Pairing of 28 active electrons in shells of a cubic grain: quasi-spin bounds

Above one frozen level, the model keeps six levels at ε = 0, 3, 5, 6, 8, 11 (in model units), with room for Ω = 3, 3, 3, 1, 6, 3 time-reversed pairs. All 28 electrons are paired (seniority 0). With p_j pairs in level j, and S₊ = Σ S_j₊ creating a pair in any state,
H = 6 p₂ + 10 p₃ + 12 p₄ + 16 p₅ + 22 p₆ − G S₊S₋, G = 3.
Bound the lowest energy E in this sector.

Bounds are rounded outwards (lower ones down, upper ones up), and the terms that go into them to the safe side. Gaps come from the printed numbers, unless stated otherwise.

The levels are quasi-spins 3/2, 3/2, 3/2, 1/2, 3, 3/2, with S_j₊S_j₋ = p_j(Ω_j − p_j + 1). The Fermi sea p = (3, 3, 3, 1, 4, 0) gives E ≤ 124 − 3·(3·1 + 3·1 + 3·1 + 1·1 + 4·3) = 58. The total quasi-spin is ≤ 19/2, so its Casimir gives S₊S₋ ≤ 14·6 = 84 and E ≥ 124 − 3·84 = −128. The state φ that attains 84 fills each level to 14/19, and has energy (14/19)·222 − 252 ≤ −88.4.

Cauchy–Schwarz. Here the hole ordering S₊S₋ = S₋S₊ + 9 does better. With weights w = 0.15, 0.16, 0.18, 0.06, 0.27, 0.18 of sum 1, S₋S₊ ≤ Σ S_j₋S_j₊/w_j, so H ≥ Σ f_j(p_j) − 27 with convex f_j:
f₁ = −(3/0.15)(p + 1)(3 − p), increments −20.0, 20.0, 60.0
f₂ = 6 p − (3/0.16)(p + 1)(3 − p), increments −12.8, 24.8, 62.3
f₃ = 10 p − (3/0.18)(p + 1)(3 − p), increments −6.7, 26.7, 60.0
f₄ = 12 p − (3/0.06)(p + 1)(1 − p), increments 62.0
f₅ = 16 p − (3/0.27)(p + 1)(6 − p), increments −28.4, −6.2, 16.0, 38.2, 60.4, 82.7
f₆ = 22 p − (3/0.18)(p + 1)(3 − p), increments 5.3, 38.7, 72.0
The 14 smallest increments end at 60.0 (next: 60.4) and give p = (3, 2, 3, 0, 4, 2), so E ≥ 0 − 44.25 + 30 − 50 − 47.12 − 6 − 27 ≥ −144.4.

Pair vibrations (RPA). Close the lowest five levels, with 16 pairs and energy 156. Let b = S_j₋/√Ω_j above and S_j₊/√Ω_j below. Then b†b is at most the number of excitations and [b, b†] ≤ 1, so Bogoliubov's sum of squares for true bosons, if stable, still bounds H from below. Give the bosons the coupling 0.25, and bound the other 2.75 of G by the Casimir. The modes solve
3/z + 3/(z − 6) + 3/(z − 10) + 1/(z − 12) + 6/(z − 16) + 3/(22 − z) = 1/0.25.
At z = 18.74 the left side is at most 0.1601 + 0.2355 + 0.3433 + 0.1484 + 2.1898 + 0.9203 < 1/0.25, so this chemical potential is stable, and the roots below that are ≤ 0.58, 6.6, 10.65, 12.31 and 18.74. Their shifts from the closed levels give the zero-point energy, and the two missing pairs count at the chemical potential, so E ≥ 156 − 2·18.74 − (0.58 − 0) − (6.6 − 6) − (10.65 − 10) − (12.31 − 12) − (18.74 − 16) − 2.75·84 ≥ −117.4.

Two-level pieces. Write H as a sum of five pieces, each with one step of the spectrum and a share of G, so that E is at least the sum of their minima. With q pairs above level k, a piece is tridiagonal in q, for two quasi-spins that Perron–Frobenius makes maximal.
k | piece | quasi-spins | q | lowest ≥
1 | 6 q − 0.6 S₊S₋ | 3/2, 8 | 11 to 14 | 19.00
2 | 4 q − 0.57 S₊S₋ | 3, 13/2 | 8 to 13 | −10.71
3 | 2 q − 0.33 S₊S₋ | 9/2, 5 | 5 to 10 | −13.60
4 | 4 q − 0.66 S₊S₋ | 5, 9/2 | 4 to 9 | −30.16
5 | 6 q − 0.84 S₊S₋ | 8, 3/2 | 0 to 3 | −58.62
Piece 1 has diagonal (24.6, 33.6, 45, 58.8) and off-diagonal −0.6·(√180, √208, √126). Shifted by −19.00, its pivots are 5.60, 3.03, 1.28, 4.2 > 0.
Piece 2 has diagonal (1.22, 4.65, 10.36, 18.35, 28.62, 41.17) and off-diagonal −0.57·(√270, 20, √396, √288, √130). Shifted by 10.71, its pivots are 11.9, 8.01, 4.84, 2.47, 1.47, 23 > 0.
Piece 5 has diagonal (−35.28, −40.2, −41.76, −39.96) and off-diagonal −0.84·(√126, √208, √180). Shifted by 58.62, its pivots are 23.3, 14.6, 6.82, 0.024 > 0.
Summing all five, E ≥ −94.09.

Barta. No off-diagonal element of H is positive, so E is at least the least local energy Hψ/ψ of any ψ > 0. With the amplitude Π x_j^p_j on each placement of the 14 pairs, Hψ/ψ = Σ 2ε_j p_j − G[14 + (Σ p_j/x_j)(Σ (Ω_j − p_j) x_j)]. For x = 1, 0.9136, 0.8557, 0.8279, 0.7694, 0.6843, the five lowest of the 172 fillings p and the highest are
(3, 0, 2, 0, 6, 3): 182 − 3·(14 + 17.5196·4.4244) ≥ −92.55
(3, 2, 0, 0, 6, 3): 174 − 3·(14 + 17.3715·4.3086) ≥ −92.55
(0, 1, 3, 1, 6, 3): 210 − 3·(14 + 17.9907·4.8272) ≥ −92.54
(3, 1, 1, 0, 6, 3): 178 − 3·(14 + 17.4456·4.3665) ≥ −92.53
(3, 0, 1, 1, 6, 3): 184 − 3·(14 + 17.5589·4.4522) ≥ −92.53
(0, 3, 3, 1, 6, 1): 178 − 3·(14 + 17.2572·4.3686) ≥ −90.17
So E ≥ −92.55.

The projected BCS state (S₁₊ + 0.91 S₂₊ + 0.85 S₃₊ + 0.82 S₄₊ + 0.76 S₅₊ + 0.68 S₆₊)¹⁴|0⟩/14! has a squared norm of about 50.4, the t¹⁴ coefficient of (1 + t)³ (1 + 0.8281 t)³ (1 + 0.7225 t)³ (1 + 0.6724 t) (1 + 0.5776 t)⁶ (1 + 0.4624 t)³. It has ⟨p⟩ ≈ 2.44, 2.34, 2.26, 0.740, 4.25, 1.97 and, from unrounded values, Σ 2ε_j⟨p_j⟩ ≤ 156.8991 and ⟨S₊S₋⟩ ≥ 82.88431, so E ≤ 156.8991 − 3·82.88431 ≤ −91.753. Barta's least and greatest local energies Hψ/ψ for a converged ψ > 0 (172 components, 30 ms) give −91.756 ≤ E ≤ −91.755, with ⟨p⟩ ≈ 2.44, 2.34, 2.26, 0.740, 4.26, 1.97. That upper bound is a gain of 149.755 on the sea, of which this projected state misses 0.0013%.

The column G = 3 gives the gap from each lower bound above to −91.755, as a share of that gain. The other two use their own gains, and retuned, unrounded bounds.
method | G = 0.75 | G = 3 | G = 12 | time
Casimir | 143% | 24% | 5.5% | <1 ms
Cauchy–Schwarz | 44% | 35% | 31% | 70 ms
bosons | 87% | 17% | 4.0% | 0.2 s
two-level pieces | 29% | 1.6% | 0.085% | 0.1 s
Barta | 11% | 0.53% | 0.029% | 40 ms